Seven quantum particles joined as a network of 15 bonds: bounds from springs

Seven distinguishable particles of mass 1 move in the three-dimensional continuum at zero total momentum. They are bonded along 15, 16, 17, 23, 24, 26, 27, 34, 35, 37, 45, 46, 56, 57, 67, and H = Σpᵢ²/2mᵢ + Σ_bonds v(r), with ħ = 1. Bound the ground-state energy E for v = ln r and v = r^(3/2).

Bounds are rounded outwards (lower ones down, upper ones up), and the constants in their formulas in the safe direction. Percentages come from the printed numbers.

If the kinetic energy is at least Σap², with each p conjugate to its bond, then E is at least the sum of the lowest levels e(a) of ap² + v. The naive split divides each particle's 1/2m equally among its bonds. Any springs kr²/2 on the bonds give a split that wastes nothing: if their ground state has ⟨r²⟩ = (3/2)D on a bond, then a = kD²/2 and p = Σₗ⟨rₗ·r⟩pₗ/⟨r²⟩ (optimized Hall–Post). In the tables D, a and e are rounded down in turn, and sums count each bond of a row. For k = 1 the normal modes' z = ω² solve (z² − 8z + 14)(z² − 11z + 29)² = 0, and are 2.59, 4.38, 4.38, 5.41, 6.62, 6.62, so Σω = ΣD ≈ 13.27.
bonds | naive a | D | a
15, 16, 17 | 1/6 + 1/10 = 4/15 | 0.9313578 | 0.4337136
23, 24, 34 | 1/8 + 1/8 = 1/4 | 0.9062287 | 0.4106252
26, 27, 35, 37, 45, 46 | 1/8 + 1/10 = 9/40 | 0.8789946 | 0.3863157
56, 57, 67 | 1/10 + 1/10 = 1/5 | 0.8266313 | 0.3416596

For v = ln r, scaling gives e(a) ≥ 1.04433 + (ln a)/2. The best springs obey k ∝ 1/D, solved by iteration (0.06 s) and rounded.
bond | naive e | e at k = 1 | tuned k | D | a | e
15 (×3) | 0.3834 | 0.62664 | 0.85 | 0.99322 | 0.41925 | 0.60968
23 (×3) | 0.3511 | 0.59929 | 0.89 | 0.95221 | 0.40348 | 0.59051
26 (×6) | 0.2985 | 0.56877 | 0.93 | 0.91255 | 0.38722 | 0.56994
56 (×3) | 0.2396 | 0.50735 | 1 | 0.84730 | 0.35895 | 0.53204
Summing over bonds gives E ≥ 4.7133 (naive), 8.61246 (k = 1) and 8.61633 (tuned k). Parabolas α + 0.619 kr²/2 that touch v lie above it, so envelope theory gives Σα + (3/2)Σω ≤ −3.2663 + 19.0637 × √0.619, and E ≤ 11.7324. A Gaussian with variances sD has ⟨H⟩ ≤ 4.7660/s + 7.5 ln s + 4.8656, so E ≤ 8.9652 at s = 0.635. Write it as exp(−ρ²/4s). Any function of this hyperradius ρ sees at most −1.0592∇² + 15 ln ρ − 16.387 in 18 dimensions, the operator that reproduces those terms, so E ≤ 8.8975.
Thus 8.61633 ≤ E ≤ 8.8975. Relative to ⟨T⟩ = 7.5, the three splits fall short by 56%, 3.8% and 3.7%, and the envelope misses by 38%. Tuning the springs closes 1% of the gap left at k = 1.

For v = r^(3/2), scaling gives e(a) ≥ 2.70809 a^(3/7). The best springs obey k ∝ 1/D^(1/4), solved by iteration (0.06 s) and rounded.
bond | naive e | e at k = 1 | tuned k | D | a | e
15 (×3) | 1.536 | 1.893122 | 0.97 | 0.9429520 | 0.4312418 | 1.888490
23 (×3) | 1.494 | 1.849255 | 0.98 | 0.9153416 | 0.4105466 | 1.849103
26 (×6) | 1.428 | 1.801517 | 0.98 | 0.8868844 | 0.3854163 | 1.799718
56 (×3) | 1.358 | 1.709128 | 1 | 0.8313924 | 0.3456066 | 1.717562
Summing over bonds gives E ≥ 21.732 (naive), 27.163617 (k = 1) and 27.163773 (tuned k). Parabolas α + 1.49 kr²/2 that touch v lie above it, so envelope theory gives Σα + (3/2)Σω ≤ 4.043 + 19.717 × √1.49, and E ≤ 28.111. A Gaussian with variances sD has ⟨H⟩ ≤ 4.92906/s + 29.6146 s^(3/4), so E ≤ 27.186 at s = 0.423. Functions of its hyperradius see at most −1.09535∇² + 3.42399 ρ^(3/2) in 18 dimensions, so E ≤ 27.181.
Thus 27.163773 ≤ E ≤ 27.181. Relative to the best upper bound, the three splits fall short by 20%, 0.064% and 0.063%, and the envelope misses by 3.4%. Tuning the springs closes under 1% of the gap left at k = 1.